Weighted cluster bounds for the spinless model with two repulsions on the triangular lattice at n = 1/2

Spinless fermions move on an infinite two-dimensional lattice. The bond vectors, in the lattice basis, are of two types:
  α: (1,0), (0,1), (1,1), with t = 1, V = 3
  β (farther pairs): (1,−1), (2,1), (1,2), with t = 0, V = 2.25
Each site has twelve bonds.

  H = Σ_bonds [−t T_ij + V q_i q_j],

with T_ij = c†_i c_j + h.c. and q_i = n_i − ½. There are n = 1/2 fermions per site, and e is the ground-state energy per site. How well do clusters of 2 to 14 sites bound e from below?

Bounds are rounded outwards (lower ones down, upper ones up). Unless stated otherwise, gaps and percentages come from the printed numbers.

Single bonds. First write H as a sum of two-site operators h.
  α, 3 per cell: h = −T_12 + 3 q_1 q_2. With N = 0 to 2 fermions the lowest levels are 0.75, −1.75 and 0.75.
  β, 3 per cell: h = 2.25 q_1 q_2. The levels are 0.5625, −0.5625 and 0.5625.
The minima add, so e ≥ 3 × (−1.75) + 3 × (−0.5625) = −6.9375.

Upper bounds come from trial states. Uncorrelated sites, filled at random, have energy 0. A Hartree–Fock state in a doubled cell (densities that differ by up to 0.88 on equivalent sites) gives e ≤ −1.5568. Separate strips holding 3/4 of the bonds, in matrix-product states of bond dimension 50, give e ≤ −1.3303. A gap is the distance from a lower bound to −1.5568, relative to the energy 1.5568 gained over the uncorrelated sites.

Anderson's clusters. Averaging a ground state over the lattice's symmetries keeps its energy and gives equivalent terms equal means. So if a cluster operator h has the same total coefficient, for each type of term, as one cell of H − μ Σ q_i, then e = ⟨h⟩, which is at least the lowest level λ of h over all sectors of particle number. Each bound has its own best μ, and a cluster's means refer to a mixture of the lowest states of h with the right density. The table gives the lower bound on e when each total is shared equally, and when the shares are optimized. Sites are named by position, so 10 is the site at (1,0).
row | sites | shape | bonds | largest sector | equal weights | optimized | gap | seconds
(a) | 00 01 10 | triangle | 2α 1β | 3 | −3.3197 | −3.3197 | 113% | <0.1
(b) | 00 01 10 11 | complete graph | 5α 1β | 6 | −3.1504 | −2.6354 | 69% | <0.1
(c) | 00 01 02 11 12 | seven triangles | 7α 2β | 10 | −2.5643 | −2.3655 | 52% | <0.1
(d) | 00 01 10 11 12 21 | twelve triangles | 9α 4β | 20 | −2.4172 | −2.1530 | 38% | 0.1
(e) | 00 01 02 11 12 22 | ten triangles | 9α 3β | 20 | −2.8527 | −2.3459 | 51% | <0.1
(f) | 00 01 10 11 12 21 22 | 20 triangles | 12α 6β | 35 | −1.9945 | −1.9056 | 22% | <0.1
(g) | 00 01 02 10 11 12 21 22 | 23 triangles | 14α 7β | 70 | −2.1363 | −1.8512 | 19% | 0.3
(h) | 00 01 02 11 12 21 22 23 | 20 triangles | 13α 7β | 70 | −2.2137 | −1.9097 | 23% | 0.2
(i) | 00 01 02 10 11 12 21 22 23 | 28 triangles | 16α 9β | 126 | −1.9931 | −1.7947 | 15% | 0.5
(j) | 00 01 02 10 11 12 13 21 22 23 | 36 triangles | 19α 11β | 252 | −1.9650 | −1.7515 | 13% | 0.5
(k) | 00 01 02 10 11 12 21 22 23 32 | 33 triangles | 18α 11β | 252 | −2.0104 | −1.7596 | 13% | 0.8
(l) | 00 01 02 10 11 12 13 21 22 23 32 33 | 49 triangles | 24α 15β | 924 | −1.8529 | −1.6886 | 8.5% | 1
(m) | 00 01 02 03 11 12 13 21 22 23 24 33 | 43 triangles | 22α 15β | 924 | −1.9612 | −1.7221 | 11% | 2
(n) | 00 01 02 10 11 12 13 20 21 22 23 31 32 33 | 62 triangles | 29α 19β | 3432 | −1.7888 | −1.6538 | 6.2% | 4
(o) | 01 02 10 11 12 13 21 22 23 31 32 33 34 43 | 58 triangles | 27α 20β | 3432 | −1.8518 | −1.6817 | 8.0% | 8
With equal weights (e), (g), (h) and (k) each lose to some smaller cluster. Optimized, (j) with 10 sites beats every equal-weight row.

Number the sites as listed, from 1. Row (b) has bonds α 12 13 14 24 34, β 23. Its optimized weights, at μ = 0, round to
  h = −2.57(T_12 + T_13 + T_24 + T_34)/4 − 0.43 T_14 + 9.74(q_1 q_2 + q_1 q_3 + q_2 q_4 + q_3 q_4)/4 − 0.74 q_1 q_4 + 6.75 q_2 q_3 − 0.64(q_1 + q_4)/2 + 0.64(q_2 + q_3)/2.
With 0, 1, 2, … fermions the lowest levels are about 3.94, −2.07, −2.637, −2.51, 3.94. The proved minimum gives e ≥ −2.6369. A separate certificate, not shown, has less rounded coefficients, and its own minimum over all particle numbers gives −2.6354.

Row (c) has bonds α 12 14 23 24 25 35 45, β 15 34. Its optimized weights, at μ = −0.74, round to
  h = −0.59(T_12 + T_23)/2 − 1.06(T_14 + T_35)/2 − 0.71(T_24 + T_25)/2 − 0.64 T_45 + 2.42(q_1 q_2 + q_2 q_3)/2 + 1.77(q_1 q_4 + q_3 q_5)/2 + 2.88(q_2 q_4 + q_2 q_5)/2 + 1.93 q_4 q_5 + 6.75(q_1 q_5 + q_3 q_4)/2 + 0.47(q_1 + q_3)/2 − 0.26 q_2 + 0.53(q_4 + q_5)/2.
The levels are about 3.57, −1.00, −2.365, −2.367, −0.56, 4.31. The proved minimum gives e ≥ −2.3668. A separate certificate with less rounded coefficients gives −2.3655.

Row (d) has bonds α 12 13 14 24 25 34 36 45 46, β 15 16 23 56. Its optimized weights, at μ = 0.65, round to
  h = −1.04(T_12 + T_13)/2 − 0.39 T_14 − 0.59(T_24 + T_34)/2 − 0.49(T_25 + T_36)/2 − 0.49(T_45 + T_46)/2 + 1.89(q_1 q_2 + q_1 q_3)/2 + 2.39 q_1 q_4 + 1.09(q_2 q_4 + q_3 q_4)/2 + 0.83(q_2 q_5 + q_3 q_6)/2 + 2.8(q_4 q_5 + q_4 q_6)/2 + 5.08(q_1 q_5 + q_1 q_6)/2 − 0.09 q_2 q_3 + 1.76 q_5 q_6 + 0.09 q_1 − 0.07(q_2 + q_3)/2 − 0.59 q_4 − 0.08(q_5 + q_6)/2.
The levels are about 4.26, −0.67, −2.158, −2.158, −2.153, −1.34, 3.61. The proved minimum gives e ≥ −2.1582. A separate certificate with less rounded coefficients gives −2.1530.

Row (f) has bonds α 12 13 14 24 25 34 36 45 46 47 57 67, β 15 16 23 27 37 56. In its certificate, at μ = 0.72, h is the sum over rows of the coefficient times the average of the operators.
operators | equal share | mean at equal shares (uncertified) | optimized coefficient, rounded
T_ij on α bonds, total −3:
  T_12, T_13, T_25, T_36, T_57, T_67 | 1/2 | 0.43 | −1.54
  T_14, T_24, T_34, T_45, T_46, T_47 | 1/2 | 0.34 | −1.46
q_i q_j on α bonds, total 9:
  q_1 q_2, q_1 q_3, q_2 q_5, q_3 q_6, q_5 q_7, q_6 q_7 | 1/2 | −0.07 | 2.67
  q_1 q_4, q_2 q_4, q_3 q_4, q_4 q_5, q_4 q_6, q_4 q_7 | 1/2 | −0.04 | 6.33
q_i, total −0.72:
  q_1, q_2, q_3, q_5, q_6, q_7 | 6/7 | 0.04 | −0.26
  q_4 | 1/7 | −0.24 | −0.46
The terms that leave no choice add 6.75(q_1 q_5 + q_1 q_6 + q_2 q_3 + q_2 q_7 + q_3 q_7 + q_5 q_6)/6.
The levels are about 4.30, 0.39, −1.09, −1.909, −1.904, −1.09, 0.62, 3.58. The proved minimum gives e ≥ −1.9087. A separate certificate with less rounded coefficients gives −1.9056. Equal weights let ⟨q_1⟩ exceed ⟨q_4⟩ by 0.28, and the optimum brings both to about 0.00.

Reweighting (f) gains 0.0889, or 20% of its gap at equal weights. By the unrounded bounds of separate runs, reweighting only q_i gives 71% of that gain, only q_i q_j gives 41% and only T_ij gives 14%. Reweighting all but q_i gives 51%, all but q_i q_j gives 74% and all but T_ij gives over 99%.

The gap 0.3488 of (f) splits among the terms of H by the difference of their uncertified means:
term | coefficient per site | mean in the bound | in the best trial state | part of the gap
T_ij on α bonds | −3 | 0.35445 | 0.15018 | 0.613
q_i q_j on α bonds | 9 | −0.05119 | −0.07384 | −0.204
q_i q_j on β bonds | 6.75 | −0.05651 | −0.06544 | −0.060

Result: −1.6538 ≤ e ≤ −1.5568, a gap of 6.2%. The lower bound comes from row (n), by a separate certificate that is not shown.